Six-state clock model on the diamond lattice, with J₁ and J₂

The infinite diamond lattice has sites (0,0,0), (1,1,1), repeated with periods (2,2,0), (2,0,2) and (0,2,2), with metric R² = x² + y² + z². Each site has an angle φ that is a multiple of 60°, and H = Σ 2J cos(φᵢ − φⱼ), counting each pair once, with couplings labelled by symmetry class.

class | R² | example | pairs per site
1 | 3 | (0,0,0) to (1,1,1) | 2
2 | 8 | (0,0,0) to (2,2,0) | 6

Bound the ground-state energy per site, E₀, for (J₁, J₂) = (−3, 2) and (1, 1).

With spatial averages C = ⟨2cos(φᵢ − φⱼ)⟩, the energy per site is E = 2J₁C₁ + 6J₂C₂. An inequality that holds in every state of a small cluster can be averaged over all the cluster's symmetry images. That makes it a linear constraint on these moments in any configuration, periodic or not. Below, a, b, c, … are the values on a cluster's sites, in order, and brackets give the classes of their pairs. Each step adds a constraint that the last optimum violates, and minimizes E again. The steps were picked from a wider search, with the final certificate known.

For (−3, 2), E = −6C₁ + 12C₂. Term by term, E ≥ −36 at the moments (C₁, C₂) = (2, −2).
On the equilateral triangle a (2,−2,0), b (0,0,0), c (2,0,2) [all pairs in class 2], with [ab] for 2cos(a − b), [ab] + [ac] + [bc] ≥ −3 in all 6³ states, so L₁ = 1 + C₂ ≥ 0. It was −1 at the last optimum; now linear programming gives E ≥ −24 at (2, −1).
On the triangle a (0,0,0), b (2,2,0), c (1,1,1) [ac, bc in class 1; ab in 2], 2[ab] − 3[ac] − 3[bc] ≥ −8 in all 6³ states, so L₂ = 4 − 3C₁ + C₂ ≥ 0. It was −3; now E ≥ −18 at (1, −1).
On the centred tetrahedron a (0,0,0), b (2,2,0), c (1,1,1), d (2,0,2), e (0,2,2), add these lines, whose means follow the arrows:
  −([ac] + [bc] + [cd] + [ce]) → −4C₁
  2([ab] + [ad] + [ae] + [bd] + [be] + [de]) → 12C₂
Over 6⁵ states the least sum is −8, so L₃ = 2 − C₁ + 3C₂ ≥ 0. It was −2; now E ≥ −21/2 at (5/4, −1/4).
On the sites of L₃, add:
  −3([ac] + [bc] + [cd] + [ce]) → −12C₁
  2([ab] + [ad] + [ae] + [bd] + [be] + [de]) → 12C₂
Over 6⁵ states the least sum is −12, so L₄ = 1 − C₁ + C₂ ≥ 0. It was −1/2; now E ≥ −9 at (1/2, −1/2).
The certificate is E + 9 = 3L₃ + 3L₄, in which no term is negative. From above, a search of periodic cells suggests φ = 240° where x − z ≡ 0 mod 3; φ = 120° for 1; otherwise φ = 0° (6-site cell). Per cell 2cos(φᵢ − φⱼ) sums to 6 over 12 and −18 over 36 pairs, which matches the optimum, so E₀ = −9.
Relative to the ordering energy (a uniformly random configuration’s energy minus this one’s), 9, the gap went 300%, 167%, 100%, 17%, 0, and dropping one constraint reopens it to 33% (L₃) or 17% (L₄). For general couplings the multipliers are J₁ + 3J₂ on L₃ and −3J₁ − 3J₂ on L₄. Varying J₂ alone, the proof holds for 1 ≤ J₂ ≤ 3. Above 3 the structure is beaten by φ = 300° where y ≡ 0 mod 4; φ = 240° for 1; φ = 120° for 2; otherwise φ = 60° (4-site cell), with moments (0, −2/3).

For (1, 1), E = 2C₁ + 6C₂. With L₁ to L₄, E ≥ −10 at (−2, −1).
On the sites of L₂, 2[ab] + 3[ac] + 3[bc] ≥ −8 in all 6³ states, so L₅ = 4 + 3C₁ + C₂ ≥ 0. It was −3; now E ≥ −8 at (−1, −1).
On the regular tetrahedron a (0,0,0), b (−2,2,0), c (−2,0,2), d (0,2,2) [all pairs in class 2], [ab] + [ac] + [ad] + [bc] + [bd] + [cd] ≥ −4 in all 6⁴ states, so L₆ = 2 + 3C₂ ≥ 0. It was −1; now E ≥ −56/9 at (−10/9, −2/3).
On the tetrahedron a (0,0,0), b (2,2,0), c (1,1,1), d (2,0,2) [ac, bc, cd in 1; ab, ad, bd in 2], 2[ab] + 3[ac] + 2[ad] + 3[bc] + 2[bd] + 3[cd] ≥ −10 in all 6⁴ states, so L₇ = 10 + 9C₁ + 6C₂ ≥ 0. It was −4; now E ≥ −16/3 at (−2/3, −2/3).
On the sites of L₃, add:
  [ac] + [bc] + [cd] + [ce] → 4C₁
  2([ab] + [ad] + [ae] + [bd] + [be] + [de]) → 12C₂
Over 6⁵ states the least sum is −8, so L₈ = 2 + C₁ + 3C₂ ≥ 0. It was −2/3; now E ≥ −4 at (−6/7, −8/21).
The certificate is E + 4 = 2L₈. Take φ = 300° where y ≡ 0 mod 4; φ = 240° for 1; φ = 120° for 2; otherwise φ = 60° (4-site cell). Per cell 2cos(φᵢ − φⱼ) sums to 0 over 8 and −16 over 24 pairs, and the moments are (0, −2/3), so E₀ = −4.
Relative to the ordering energy, 4, the gap went 150%, 100%, 56%, 33%, 0, and dropping one constraint reopens it to 33% (L₈). The simpler choice of φ = 180° where x ≡ 0 mod 2; otherwise φ = 0° (2-site cell) has moments (−2, 2), so the certificate's nonzero term is L₈ = 6, and it lies 2·6 = 12 above the lower bound.

The searches whose results were kept took 0.08 s, with candidate clusters already listed.